A contact force in a quartic potential

(a) A particle on the line has H = −d²/dx² − (1/2)δ(x) + V with V = 4x⁴ + x²/2 − 2|x| (ħ²/2m = 1). Enclose its lowest energy E₀.
(b) As in (a), with V = 4x⁴ + 4x² − 2|x|.

Bounds are rounded outwards (lower ones down, upper ones up). Gaps and percentages come from the rounded numbers as printed.

(a) The ground state is even, so work on x > 0. The energy is ∫(ψ′² + Vψ²) − (1/4)ψ(0)². Completing the square with any W gives ∫((ψ′ + Wψ)² + Uψ²), with U = V + W′ − W², plus a boundary term. The boundary term is (W(0) − 1/4)ψ(0)², so W(0) = 1/4 gives E₀ ≥ inf U.

For W = 1/4, U = 4x⁴ + x²/2 − 2x − 1/16, and
  U + 3/4 = 4x⁴ + x²/2 − 2x + 11/16 = (x − 1/2)²(4x² + 4x + 5/2) + (x − 1/4)² ≥ 0
so E₀ ≥ −3/4 = −0.75.

With W = 1/4 + ax, inf U is largest near a = 1.04. For W = 1/4 + x, U = 4x⁴ + x²/2 − 2x + 1 − (x² + x/2 + 1/16), and
  U + 7/30 = 4x⁴ − x²/2 − 5x/2 + 281/240 = 4(x² − 1/3)² + (13/6)(x − 15/26)² + 49/9360 ≥ 0
so E₀ ≥ −7/30 > −0.234.

With W = 1/4 + ax + bx², inf U is largest near a = 0.595 and b = 1.43. For W = 1/4 + 7x/12 + 3x²/2, U = 4x⁴ + x²/2 − 2x + 3x + 7/12 − (9x⁴/4 + 7x³/4 + 157x²/144 + 7x/24 + 1/16), and
  U − 25/48 = 7x⁴/4 − 7x³/4 − 85x²/144 + 17x/24 = x(x − 4/5)²(7x/4 + 5939/5760) + (109/5760)x(x − 8/5)² ≥ 0
so E₀ ≥ 25/48 > 0.520.

Upper bound. In this form of the energy a trial state needs no condition at 0. Take ψ = (1 + 4x)φ with φ = e^(−3x), so that ψ′/φ = 1 − 12x. Averaging over the normalized φ², ⟨xⁿ⁺¹⟩/⟨xⁿ⟩ = (n + 1)/6, so ⟨x⟩ = 1/6, ⟨x²⟩ = 1/18, ⟨x³⟩ = 1/36, ⟨x⁴⟩ = 1/54, ⟨x⁵⟩ = 5/324 and ⟨x⁶⟩ = 5/324. Then
  norm = ⟨16x² + 8x + 1⟩ = 8/9 + 4/3 + 1 = 29/9
  kinetic = ⟨144x² − 24x + 1⟩ = 8 − 4 + 1 = 5
  potential = ⟨64x⁶ + 32x⁵ + 12x⁴ − 28x³ − 31x²/2 − 2x⟩ = 80/81 + 40/81 + 2/9 − 7/9 − 31/36 − 1/3 = −29/108
Also ψ(0)²/∫φ² = 6, so E₀ ≤ (5 − 29/108 − 3/2)/(29/9) = 349/348 < 1.003.

Take ψ = (1 + 3x + 12x²)φ with φ = e^(−4x), so that ψ′/φ = −48x² + 12x − 1. Averaging over the normalized φ², ⟨xⁿ⁺¹⟩/⟨xⁿ⟩ = (n + 1)/8, so ⟨x⟩ = 1/8, ⟨x²⟩ = 1/32, ⟨x³⟩ = 3/256, ⟨x⁴⟩ = 3/512, ⟨x⁵⟩ = 15/4096, ⟨x⁶⟩ = 45/16384, ⟨x⁷⟩ = 315/131072 and ⟨x⁸⟩ = 315/131072. Then
  norm = ⟨144x⁴ + 72x³ + 33x² + 6x + 1⟩ = 27/32 + 27/32 + 33/32 + 3/4 + 1 = 143/32
  kinetic = ⟨2304x⁴ − 1152x³ + 240x² − 24x + 1⟩ = 27/2 − 27/2 + 15/2 − 3 + 1 = 11/2
  potential = ⟨576x⁸ + 288x⁷ + 204x⁶ − 228x⁵ − 247x⁴/2 − 63x³ − 23x²/2 − 2x⟩ = 2835/2048 + 2835/4096 + 2295/4096 − 855/1024 − 741/1024 − 189/256 − 23/64 − 1/4 = −69/256
Also ψ(0)²/∫φ² = 8, so E₀ ≤ (11/2 − 69/256 − 2)/(143/32) = 827/1144 < 0.723.

So 0.520 ≤ E₀ ≤ 0.723, a gap of 15% of the height above the sum of min V and the bare contact level (1.31). Numerically (uncertified) E₀ ≈ 0.6159. On the same scale the lower bounds −0.750, −0.234 and 0.520 miss it by 104%, 65% and 7.3%, and the upper bounds 1.003 and 0.723 by 30% and 8.2%.

(b) The boundary term is (W(0) − 1/4)ψ(0)², so W(0) = 1/4 gives E₀ ≥ inf U.

For W = 1/4, U = 4x⁴ + 4x² − 2x − 1/16, and
  U + 5/16 = 4x⁴ + 4x² − 2x + 1/4 = 4(x − 1/4)² + 4x⁴ ≥ 0
so E₀ ≥ −5/16 > −0.313.

With W = 1/4 + ax, inf U is largest near a = 1.68. For W = 1/4 + 2x, U = 4x⁴ + 4x² − 2x + 2 − (4x² + x + 1/16), and
  U − 3/5 = 4x⁴ − 3x + 107/80 = x(x − 1/2)²(4x + 4) + 3(x − 2/3)² + 1/240 ≥ 0
so E₀ ≥ 3/5 = 0.6.

With W = 1/4 + ax + bx², inf U is largest near a = 1.37 and b = 1.27. For W = 1/4 + 11x/8 + 5x²/4, U = 4x⁴ + 4x² − 2x + 5x/2 + 11/8 − (25x⁴/16 + 55x³/16 + 161x²/64 + 11x/16 + 1/16), and
  U − 163/125 = (39/16)(x² − 55x/78 + 1/20)² + (125/4928)(x − 77/250)² + 3191x²/960960 ≥ 0
so E₀ ≥ 163/125 = 1.304.

Upper bound. Take ψ = (1 + 3x)φ with φ = e^(−3x), so that ψ′/φ = −9x. Averaging over the normalized φ², ⟨xⁿ⁺¹⟩/⟨xⁿ⟩ = (n + 1)/6, so ⟨x⟩ = 1/6, ⟨x²⟩ = 1/18, ⟨x³⟩ = 1/36, ⟨x⁴⟩ = 1/54, ⟨x⁵⟩ = 5/324 and ⟨x⁶⟩ = 5/324. Then
  norm = ⟨9x² + 6x + 1⟩ = 1/2 + 1 + 1 = 5/2
  kinetic = ⟨81x²⟩ = 9/2
  potential = ⟨36x⁶ + 24x⁵ + 40x⁴ + 6x³ − 8x² − 2x⟩ = 5/9 + 10/27 + 20/27 + 1/6 − 4/9 − 1/3 = 19/18
Also ψ(0)²/∫φ² = 6, so E₀ ≤ (9/2 + 19/18 − 3/2)/(5/2) = 73/45 < 1.623.

So 1.304 ≤ E₀ ≤ 1.623, a gap of 20% of the height above the sum of min V and the bare contact level (1.63). Numerically (uncertified) E₀ ≈ 1.3319. On the same scale the lower bounds −0.313, 0.600 and 1.304 miss it by 101%, 45% and 1.7%, and the upper by 18%.